Delsarte–Yudin and Cohn–Woo three-point bounds for 21 particles on the sphere S² with the Yukawa repulsion exp(−2r)/r

N = 21 classical particles lie on the unit sphere in ℝ³, and r is the chord between two. The energy E sums exp(−2r)/r over all 210 pairs, and E₀ is its minimum.

Bounds are rounded outwards (lower ones down, upper ones up). The percentages that pairs and triples leave or close come from the printed bounds.

Write exp(−2r)/r as f(t), with t = x·y = 1 − r²/2. The zonal polynomials of S² are P₁ = t, P₂ = (3t² − 1)/2, P₃ = (5t³ − 3t)/2, P₄ = (35t⁴ − 30t² + 3)/8, P₅ = (63t⁵ − 70t³ + 15t)/8, P₆ = (231t⁶ − 315t⁴ + 105t² − 5)/16, … By the addition theorem, each structure factor S_k = 1 + (2/21) Σ_pairs P_k(t) is a sum of squares. For h = Σ c_k P_k,
E = 220.5 c₀ − 10.5 h(1) + Σ_pairs (f − h) + 10.5 Σ_(k≥1) c_k S_k,
so E₀ ≥ 220.5 c₀ − 10.5 h(1) if h ≤ f and c₁, c₂, … ≥ 0.

Where should h touch f? The uniform moments are ⟨t^j⟩ = 0, 1/3, 0, 1/5, 0, 1/7, 0, 1/9, … If S₁ to S_m vanished, a particle's 20 partners would have Σ t^j = 21⟨t^j⟩ − 1 = −1, 6, −1, 16/5, −1, 2, −1, 4/3, … up to j = m. Rule m, the Gauss or Radau quadrature for these sums, puts w partners at each root t of a polynomial. As f's derivatives are nonnegative, its Hermite interpolant there is an h ≤ f. Each has c_k ≥ 0, and proves E₀ ≥ 10.5 Σ w f. The last column is the rule's own 1 + Σ w P_(m+1)(t), which no real configuration can make negative. All entries are calculated from the unrounded t and w.
m | polynomial | t (w) | f(t) | lower bound | S_(m+1)
1 | 20t + 1 | −1/20 (20) | 0.03804 | 7.9 | −8.9
2 | (t + 1)(19t − 5) | −1 (4.96), 5/19 (15.04) | 0.009158, 0.07267 | 11.95 | −9.2
3 | 17t² + 2t − 5 | −0.604 (9.84), 0.487 (10.16) | 0.01552, 0.1301 | 15.48 | −5.8
4 | (t + 1)(25t² − 6t − 5) | −1 (2.15), −0.343 (9.99), 0.583 (7.86) | 0.009158, 0.02301, 0.1763 | 17.16 | −5.3
5 | 20t³ + 5t² − 10t − 1 | −0.798 (5.23), −0.097 (8.55), 0.645 (6.21) | 0.01188, 0.03489, 0.2202 | 18.147 | −2.9
6 | (t + 1)(105t³ − 5t² − 45t + 1) | −1 (1.09), −0.642 (5.88), 0.022 (7.48), 0.668 (5.55) | 0.009158, 0.01470, 0.04362, 0.2404 | 18.445 | −0.82
7 | 175t⁴ + 140t³ − 90t² − 60t + 3 | −0.938 (1.9), −0.580 (5.53), 0.047 (7.13), 0.671 (5.45) | 0.009906, 0.01607, 0.04579, 0.2434 | 18.477 | 4.9
At m = 8, the rule has a root outside (−1, 1). Rule 7 has S₉ = 4.2, S₁₀ = −3.0, S₁₁ = 0.75, S₁₂ = 0.45, S₁₃ = 0.55. Imposing S_k ≥ 0 up to k = 24 gives 18.493.

For an explicit h of degree 5, round the nodes to −0.8, −0.8, −0.1, −0.1, 0.65, 0.65 (doubled where h is tangent). Calculated unrounded and shown to 5 decimals, f's divided differences are
order 0: 0.01185, 0.01185, 0.03471, 0.03471, 0.22425, 0.22425
order 1: 0.01579, 0.03265, 0.06258, 0.25272, 0.85643
order 2: 0.0241, 0.04275, 0.25352, 0.80494
order 3: 0.02665, 0.14536, 0.73522
order 4: 0.08187, 0.4068
order 5: 0.2241
h = 0.01185 + 0.01579(t + 0.8) + 0.0241(t + 0.8)² + 0.02665(t + 0.8)²(t + 0.1) + 0.08187(t + 0.8)²(t + 0.1)² + 0.2241(t + 0.8)²(t + 0.1)²(t − 0.65)
= 0.0412 + 0.06791t + 0.03979t² + 0.12919t³ + 0.33958t⁴ + 0.2241t⁵
= 0.12238 + 0.24147 P₁ + 0.22057 P₂ + 0.15127 P₃ + 0.07762 P₄ + 0.02846 P₅.
Here f − h = (t + 0.8)²(t + 0.1)²(t − 0.65)² f⁽⁶⁾(ξ)/720 ≥ 0, h(1) = 0.84177 and E₀ ≥ 18.14.

Could real particles follow rule 7? Call its shells A, B, C, D. The polynomials ℓ_a = Σ ℓ_ak P_k that are 1 on shell a and 0 on the others are 0.0488 − 0.3794 P₁ + 0.1621 P₂ − 0.7063 P₃, 0.3664 − 0.149 P₁ + 0.5222 P₂ + 1.4257 P₃, 0.2149 − 0.3255 P₁ − 1.4649 P₂ − 1.0378 P₃, 0.37 + 0.8539 P₁ + 0.7806 P₂ + 0.3184 P₃. Sums of their products would be uniform averages, so a pair in shell c, at t, would carry 21 Σ ℓ_ak ℓ_bk P_k(t)/n_k − ℓ_a(1)δ_bc − ℓ_b(1)δ_ac triangles with the other sides a and b, where n_k = 1, 3, 5, 7 counts harmonics. The table uses the unrounded t and ℓ, and takes each triangle on one of its sides.
ab on c | Gram determinant | count
AA on A | −3.287 | −0.035
AB on A | −2.116 | 0.109
AC on A | −0.678 | −0.235
AD on A | −0.029 | 1.06
BB on A | −1.184 | −0.383
BC on A | −0.167 | 1.611
BD on A | 0.064 | 4.192
CC on A | 0.112 | 5.54
CD on A | −0.391 | 0.21
DD on A | −1.625 | −0.016
BB on B | −0.401 | 0.733
BC on B | 0.356 | 2.358
BD on B | 0.328 | 1.569
CC on B | 0.656 | 1.819
CD on B | 0.174 | 2.396
DD on B | −0.76 | 0.041
CC on C | 0.994 | 1.528
CD on C | 0.548 | 1.71
DD on C | 0.139 | 1.821
DD on D | 0.253 | 2.027
The count is negative for AA on A, AC on A, BB on A and DD on A. The count is positive, although a negative determinant forbids the triangle, for AB on A, AD on A, BC on A, CD on A, BB on B and DD on B.

For three distinct particles x, y, z let u = x·y, v = x·z, p = y·z − uv and q = (1 − u²)(1 − v²). The zonal polynomials of the azimuths about x become Q₀ = 1, Q₁ = p, Q₂ = 2p² − q, Q₃ = 4p³ − 3pq, Q₄ = 8p⁴ − 8p²q + q², Q₅ = 16p⁵ − 20p³q + 5pq², … Averaged over triples, M_k[i, j] = 19⟨u^i v^j Q_k⟩ + ⟨u^(i+j) (1 − u²)^k⟩ is positive semidefinite, by the same addition theorem, and the Gram determinant requires q ≥ p². A semidefinite program adds this up to total degree D, and interval arithmetic verifies its bound.
D | moments | nearest shells t (w) with w > 0.06, uncertified | lower bound | seconds
14 | 146 | …, −0.22 (0.4), −0.05 (3.9), 0.14 (3.5), 0.66 (2.3), 0.68 (3.1) | 18.501 | 3.1
16 | 203 | …, −0.08 (3.6), 0.13 (3.7), 0.48 (0.3), 0.66 (3.5), 0.7 (1.6) | 18.5350 | 9.1

The best of 1000 numerical descents has, numerically, the point group C2v, 9 kinds of site and the Delaunay coordinations 4 (×1), 5 (×10), 6 (×10), with t from −0.998 to 0.716. Its verified energy gives 18.5350 ≤ E₀ ≤ 18.6054. Pairs alone leave 0.60% of the upper bound. Triples close 7.1% of that at D = 14 and 37.4% at D = 16, leaving 0.38%.

At D = 16 the gain over pairs (uncertified) falls to 94% without M₀, 24% without M₁, 56% without M₂, 57% without M₃, 79% without M₄ and 78% without M₅. It stays above 95% without q ≥ p². These tests don't cover the other constraints. S₁ to S₁₀ are 0, 0.00025, 0.00013, 0.00051, 0.00027, 0.016, 0.29, 5.2, 1.5, 0.22 in the relaxed optimum (where 0 means under 10⁻⁴) and 4.9×10⁻⁷, 5.3×10⁻⁶, 0.00021, 0.011, 0.018, 0.0081, 0.57, 5.0, 0.74, 0.86 in the trial. On the trial, the certificate's slack comes from penalized triangles (69%), M₄ (11%) and smaller terms (20%). No pair's slack can exceed the gap, so interval bounds on it show that a ground state has every r ≥ 0.41.